Three proposed lower bounds for three attracting masses, 1, 3 and 5

In the 3D continuum (ħ = 1), three particles with masses 1, 3 and 5 have
H = p₁²/2 + p₂²/6 + p₃²/10 − 5/r₁₂ − 1/r₁₃ − 5/r₂₃.
E is the bottom of the spectrum at zero total momentum.
Test these claims.
(a) Replace each −g/r by its tangent in r², −3g/(2d) + gr²/(2d³), with g/d³ = 10mᵢmⱼ. All six modes then have frequency √90, so E ≥ 3√90 − 1.5·(750^(1/3) + 50^(1/3) + 3750^(1/3)).
(b) The local energy of exp(−15r₁₂/8 − 5r₁₃/12 − 75r₂₃/16) is at least its value for a large triangle, where the 1/r terms vanish and no cosine exceeds 1: E ≥ (−75/8 − 5/12 − 375/16 − 25/8 − 375/32 − 25/16)/4.
(c) The local energy of exp(−15r₁₂/4 − 5r₁₃/6 − 75r₂₃/8) is −1595/48 − (25/8)·cos θ₁ − (375/32)·cos θ₂ − (25/16)·cos θ₃, with θᵢ the angle at i. A triangle's cosines sum to at most 3/2, at 60°, so E ≥ −1595/48 − (25/8 + 375/32 + 25/16)/2.

Final and intermediate bounds are rounded outwards (lower ones down, upper ones up) unless marked otherwise, with their coefficients rounded in the safe direction. The gap comes from the printed bounds.

1. A trial state. Any state's mean energy bounds E from above. Put r₁₂ = x + y, r₁₃ = x + z, r₂₃ = y + z, with volume r₁₂r₁₃r₂₃ dx dy dz. For the weight exp(−αx − βy − γz), let Π = αβγ. In units of 1/Π³, the overlap (the integral of 1) is 2(α + β + γ)(αβ + αγ + βγ) − 4Π, and the integral of 1/r₁₂ is 2α²β² + (α + β + γ)Π. By parts, ψ = e^(−F) has ⟨p²⟩ = ⟨∇²F⟩/2. Take ψ = exp(−3r₁₂/2 − r₁₃ − 9r₂₃/2).
ψ² has (α, β, γ) = (5, 12, 11), Π = 660 and overlap 2·28·247 − 4·660 = 11192. 1/r₁₂ gives 2·60² + 18480 = 25680, 1/r₁₃ gives 2·55² + 18480 = 24530 and 1/r₂₃ gives 2·132² + 18480 = 53328.
Then p₁² gives (3/2)·25680 + 24530 = 63050, p₂² gives (3/2)·25680 + (9/2)·53328 = 278496 and p₃² gives 24530 + (9/2)·53328 = 264506. The kinetic energy is (1/2)·63050 + (1/6)·278496 + 0.1·264506 = 104391.6 and the net attraction is 5·25680 + 24530 + 5·53328 = 419570.
Multiplying the exponents by λ gives ⟨H⟩ ≤ 9.3274λ² − 37.488λ. At λ ≈ 2.010, E ≤ −37.488²/(4·9.3274) ≤ −37.66.

2. A bound that holds. Each of these momenta is conjugate to its pair's separation, and is squared using p₁ + p₂ + p₃ = 0:
k₁₂ = 0.9p₁ − p₂/10, k₁₂² = 0.9p₁² + p₂²/10 − 0.09p₃²
k₁₃ = 0.9p₁ − p₃/10, k₁₃² = 0.9p₁² − 0.09p₂² + p₃²/10
k₂₃ = 0.48p₂ − 0.52p₃, k₂₃² = −0.2496p₁² + 0.48p₂² + 0.52p₃²
The kinetic energy is at least 0.517k₁₂² + 0.11k₁₃² + 0.26k₂₃², term by term:
p₁²: 0.9·0.517 + 0.9·0.11 − 0.2496·0.26 ≤ 1/2
p₂²: 0.1·0.517 − 0.09·0.11 + 0.48·0.26 ≤ 1/6
p₃²: −0.09·0.517 + 0.1·0.11 + 0.52·0.26 ≤ 0.1
As ak² − g/r ≥ −g²/(4a), E ≥ −(25/0.517 + 1/0.11 + 25/0.26)/4 ≥ −38.41.

3. The claims.
(a) comes to −14.00 (rounded down), and is false: the trial state lies at least 23.66 below it. −1/r is concave in r², so its tangents lie above it, and the number is an upper bound.
(b) comes to −12.41 (rounded down), and is false: the trial state lies at least 25.25 below it. Those exponents are half the cusp values, so −5/(2r₁₂) − 1/(2r₁₃) − 5/(2r₂₃) is left over and the local energy has no lower bound.
(c) comes to −41.43 (rounded up). That's true, as E ≥ −38.41, but the argument fails. With unequal weights the equilateral triangle isn't the worst: the cosine terms reach 375/32 + 25/8 − 25/16 ≈ 13.28, not 8.203.

Result: −38.41 ≤ E ≤ −37.66. The gap is 2.0% of the trial state's total binding, 37.66.